The dipole moment μ_z of thiopyrylium from energy bounds alone

Thiopyrylium, C₅H₅S⁺, is the planar ring S–CH–CH–CH–CH–CH, numbered 1 to 6 in that order. The ring atoms lie on a circle in the yz plane, with z pointing from its centre to S1 and numbers increasing from +z towards +y, and outside bonds are radial. Its bonds, and their symmetric copies, are S1–C2 = 1.69, C2–C3 = 1.39, C3–C4 = 1.40 and C–H = 1.09 Å. Ĥ is the Coulomb Hamiltonian of 6 π electrons (44 more are frozen) in 6 orbitals: π₁² π₂² π₃² of Hartree–Fock (RHF) in cc-pVDZ, and the 3 virtual π combinations closest to the STO-3G space. Its rounded integrals define a finite-basis problem, not the continuum one. Energies are in mEh, with totals counted from E(RHF) = −589.526 Eh. The Fock levels are π₁ −734 (33% on S1), π₂ −587 (40% on S1), π₃ −575 (28% each on C2 and C6), π₄ −97 (29% on C4), π₅ 9 (28% each on C3 and C5) and π₆ 198 (30% on C4). Percentages are uncertified weights of orbitals on atoms and, below, of vectors in excitations i → a of the RHF determinant (only the largest are listed).

ψ is the lowest of 95 ¹A₁ states (in C₂v), and A is the dipole moment μ_z, Σqz over all charges q, about the centre of nuclear charge (in D). Operators are projected on these states. Enclose ⟨A⟩ in ψ from the concavity of the lowest energy of Ĥ + λA, using a sharp floor under the second level and these trial states, found anew at each λ in fixed orbitals: configuration interaction truncated by excitation rank. Bounds are rounded outwards. Widths are taken from the printed bounds; other table entries, intermediate steps and diagnostics use unrounded values.

As exceptions, the worked example's bounds on ⟨A⟩, its δ, each λ* and ratios quoted in the text come from the printed numbers. The Ritz bound U is rounded up, and Temple's L down.

Shell by shell, RHF gives −3.819 (frozen electrons) − 2×0.760 (π₁) + 2×1.111 (π₂) + 2×0.892 (π₃) ≈ −1.33. A's spectrum lies between A₋ = −24.2 and A₊ = 31. With ψ as a trial state, the lowest ¹A₁ level of Ĥ + λ(A + 1.3) obeys E₀(λ) ≤ E₀(0) + λ(⟨A⟩ + 1.3). So ⟨A⟩ is enclosed by a Ritz bound U ≥ E₀(0) and Temple's L = E − σ²/(β − E) ≤ E₀(±λ), where E and σ are a trial state's mean energy and spread. β is the second level (at λ = 0, 72% π₂ → π₄) rounded down, and is proved by an untimed Cholesky factorization after lifting the lowest state. λ is in mEh per D.

CISDT (64 functions) has U = −58.8. At λ = 10, L = −66.12 − 50.711²/(178 + 66.12) ≈ −76.7, so ⟨A⟩ ≥ −1.3 + (−76.7 + 58.8)/10 ≈ −3.1. At λ = −10, L = −71.67 − 62.690²/(231 + 71.67) ≈ −84.7, so ⟨A⟩ ≤ −1.3 + (−58.8 + 84.7)/10 ≈ 1.3.
λ | E | σ | β | L | ⟨A⟩
−50 | −298.4 | 39.6 | −54 | −304.8 | ≤ 3.7
−20 | −102.6 | 62.2 | 203 | −115.4 | ≤ 1.6
−10 | −71.7 | 62.7 | 231 | −84.7 | ≤ 1.3
−5 | −62.9 | 61.1 | 225 | −75.9 | ≤ 2.2
−2 | −59.9 | 59.6 | 219 | −72.6 | ≤ 5.6
0 | −58.8 | 58.3 | 214 | −71.4 | –
2 | −58.6 | 57.0 | 208 | −70.9 | ≥ −7.4
5 | −59.8 | 54.8 | 197 | −71.6 | ≥ −3.9
10 | −66.1 | 50.7 | 178 | −76.7 | ≥ −3.1
20 | −95.2 | 42.7 | 130 | −103.3 | ≥ −3.6
50 | −307.4 | 41.0 | −58 | −314.2 | ≥ −6.5

Summed over excited states, the uncertified curvature −E₀″(0) is χ = 2×3.33²/275 (72% π₂ → π₄) + 2×2.61²/327 (40% π₁ → π₄) + 2×3.23²/382 (53% π₃ → π₅) + 2×1.81²/573 (30% π₂ π₃ → π₄ π₅) + … ≈ 0.199. If the uncertainty δ = U − L(0) = 12.6 and χ stayed constant, ±λ would give a width of 2δ/λ + χλ, which is least, 4.5, at λ* = √(25.2/0.199) ≈ 11. Of the actual 4.4, rounding aside, about 46% comes from curvature, 44% from the errors of L and the rest from the error of U.

For each trial space, trying round λ in a range set by λ*, the excitation gap and A's spread, and with the width in units of 0.405, the distance from RHF's −1.332 to the uncertified true −0.927:
trial | dimension | ms each | δ | λ* | best λ tried | lower | upper | width
RHF | 1 | <0.1 | 220 | 47 | ±20 | A₋ | 16 | 99
CISD | 31 | 0.3 | 15 | 12 | ±10 | −3.7 | 1.9 | 14
CISDT | 64 | 0.6 | 13 | 11 | ±10 | −3.1 | 1.3 | 11
CISDTQ | 89 | 0.7 | 0.20 | 1.4 | ±2 | −1.22 | −0.61 | 1.5
CISDTQ5 | 94 | 0.9 | 0.16 | 1.3 | ±1 | −1.19 | −0.66 | 1.3

From CISDT to CISDTQ5, δ shrinks 81-fold and the width 8.3-fold. The RHF value, −1.332, is first excluded by CISDTQ, and CISDTQ5 proves that correlation in this space raises ⟨A⟩ by 0.14 to 0.68 D. ⟨A⟩ is negative, as CISDTQ is the first to prove. Of the uncertified shift, 0.405, changes of occupation (chiefly π₁ −0.032, π₂ −0.064, π₃ −0.075, π₄ +0.075 and π₅ +0.065) supply 0.139. The other 0.266 is off-diagonal, A_pq times the density matrix, with its largest terms from π₂–π₄ (2×3.79×0.0511 ≈ 0.39) and π₃–π₅ (2×3.27×(−0.0169) ≈ −0.11).